Sturmian bounds for He₂H₃⁶⁺ as a piece of the diamond lattice

Nuclei 1–5, of charges 1, 2, 1, 2, 1, are fixed at (0,2,1), (1,1,0), (2,0,1), (3,1,2) and (4,2,1), in units of 1.5/√3. An electron in ℝ³, at distances r₁, …, r₅ from them, has H = −½Δ − 1/r₁ − 2/r₂ − 1/r₃ − 2/r₄ − 1/r₅ in atomic units. We enclose its ground energy E.

Bounds are rounded outwards (lower ones down, upper ones up), and the ratios Mv/v up for E's lower bound and down for its upper one. Gaps and percentages of −E come from the printed bounds.

The point group C₂ makes the sites within {1,5} and {2,4} equivalent. The table gives the distances Rᵢⱼ, the potential of the other charges Zⱼ, and ⟨H⟩ (rounded up) in each nucleus's own 1s orbital. Distances, overlaps and matrices are shown rounded, but used unrounded.
site | to 1 | to 2 | to 3 | to 4 | to 5 | Σ Zⱼ/Rᵢⱼ | 1s energy
1 | 0 | 1.5 | 2.45 | 2.87 | 3.46 | 2.73 | −3.04
2 | 1.5 | 0 | 1.5 | 2.45 | 2.87 | 2.50 | −4.48
3 | 2.45 | 1.5 | 0 | 1.5 | 2.45 | 3.48 | −3.63
Site 2 gives E ≤ −4.48, and merging all 7 units of charge gives E ≥ −24.5.

In the inner product of −½Δ + k²/2, k/rᵢ = Σₙ Pᵢₙ/n, where Pᵢₙ projects on the n² Sturmians of shell n about site i (hydrogen orbitals, all with exponent k). So H ≥ −k²/2 exactly when K = Σ ZᵢPᵢₙ/n is at most k (Birman–Schwinger). Past shell N, replacing 1/n by 1/(N+1) raises K and gives a lower bound on E, while replacing it by 0 gives an upper bound. As Σₙ Pᵢₙ = 1, either leaves a finite matrix.

For N = 1, K ≤ 3.5 + ½Σ ZᵢPᵢ₁, and that sum's nonzero eigenvalues are those of Mᵢⱼ = S(Rᵢⱼ)Zⱼ, with the overlap S(R) = (1+kR)e^(−kR). For a positive v, the top one lies between the least and greatest (Mv)ᵢ/vᵢ (Collatz–Wielandt). At k = 4.6, S(1.5) = 0.0080 and the rest are under 0.0005. With v = 1 the greatest ratio is 2.017. So K ≤ 3.5 + 2.017/2 ≤ 4.6, and E ≥ −10.58.
For the upper bound, K ≥ Σ ZᵢPᵢ₁. At k = 2.15, S(1.5) = 0.168, S(2.45) = 0.032, S(2.87) = 0.015 and S(3.46) = 0.0049. Here are M, with its columns summed over equivalent sites, and a v:
M | 1,5 | 2,4 | 3 | v | Mv/v
1 | 1.005 | 0.366 | 0.032 | 1 | 2.532
2 | 0.183 | 2.065 | 0.168 | 4 | 2.194
3 | 0.065 | 0.672 | 1 | 2 | 2.376
So K reaches 2.194 ≥ 2.15, and E ≤ −2.31125.

More shells, with k tuned, give these bounds in interval arithmetic. Only functions invariant under C₂ are needed, as the ground state is positive.
N | functions | tail 7/(N+1) | lower | upper | gap/(−E) | time
1 | 3 | 7/2 | −10.2 | −2.4 | 166% | 50 ms
2 | 13 | 7/3 | −6.77 | −3.06 | 79% | 30 ms
3 | 36 | 7/4 | −5.52 | −3.78 | 37% | 50 ms
4 | 76 | 7/5 | −5.06 | −4.25 | 17% | 60 ms
6 | 229 | 1 | −4.82 | −4.58 | 5.1% | 0.1 s
8 | 512 | 7/9 | −4.77 | −4.65 | 2.6% | 0.4 s
12 | 1628 | 7/13 | −4.735 | −4.698 | 0.79% | 5.3 s
From N = 8 to 12 the gap falls like N^−2.9. The upper bound passes site 2's −4.48 by N = 6. An uncertified Ritz calculation in 269 Gaussians gives −4.720.

A cut only misprices the weight beyond it. Here, uncertified, are the N = 12 trial state's weights ⟨Pᵢₙ⟩ in percent, the Gaussians' ⟨1/rᵢ⟩ = −∂E/∂Zᵢ, and the same derivative of the N = 2 lower bound.
site | n=1 | 2 | 3 | 4 | 5 | 6 | n>6 | ⟨1/rᵢ⟩ | at N=2
1 | 1.5 | 7.8 | 21.0 | 24.5 | 15.3 | 11.8 | 18.1 | 0.520 | 1.21
2 | 35.4 | 14.7 | 11.3 | 12.8 | 11.2 | 5.5 | 9.1 | 1.12 | 2.39
3 | 11.6 | 25.7 | 29.6 | 18.6 | 6.2 | 2.3 | 6.0 | 0.836 | 1.23
So ⟨−½Δ⟩ ≈ −4.720 + 2×0.520 + 4×1.12 + 0.836 ≈ 1.6. Cutting only some sites from 8 shells to 2 drops the lower bound from −4.762 to −5.431 for {2,4} (14% of −E), −5.319 for {1,5} (12%) and −4.890 for {3} (2.7%).

Taking one nucleus away, with the others fixed, releases its repulsion less the rise in E:
removed | N | new E | repulsion lost | net energy released
1 | 8 | [−4.305, −4.223] | [2.726, 2.727] | [2.21, 2.34]
2 | 8 | [−3.746, −3.668] | [4.995, 4.996] | [3.92, 4.05]
3 | 11 | [−3.987, −3.937] | [3.483, 3.484] | [2.685, 2.773]
Losing nucleus 2 provably releases most among these.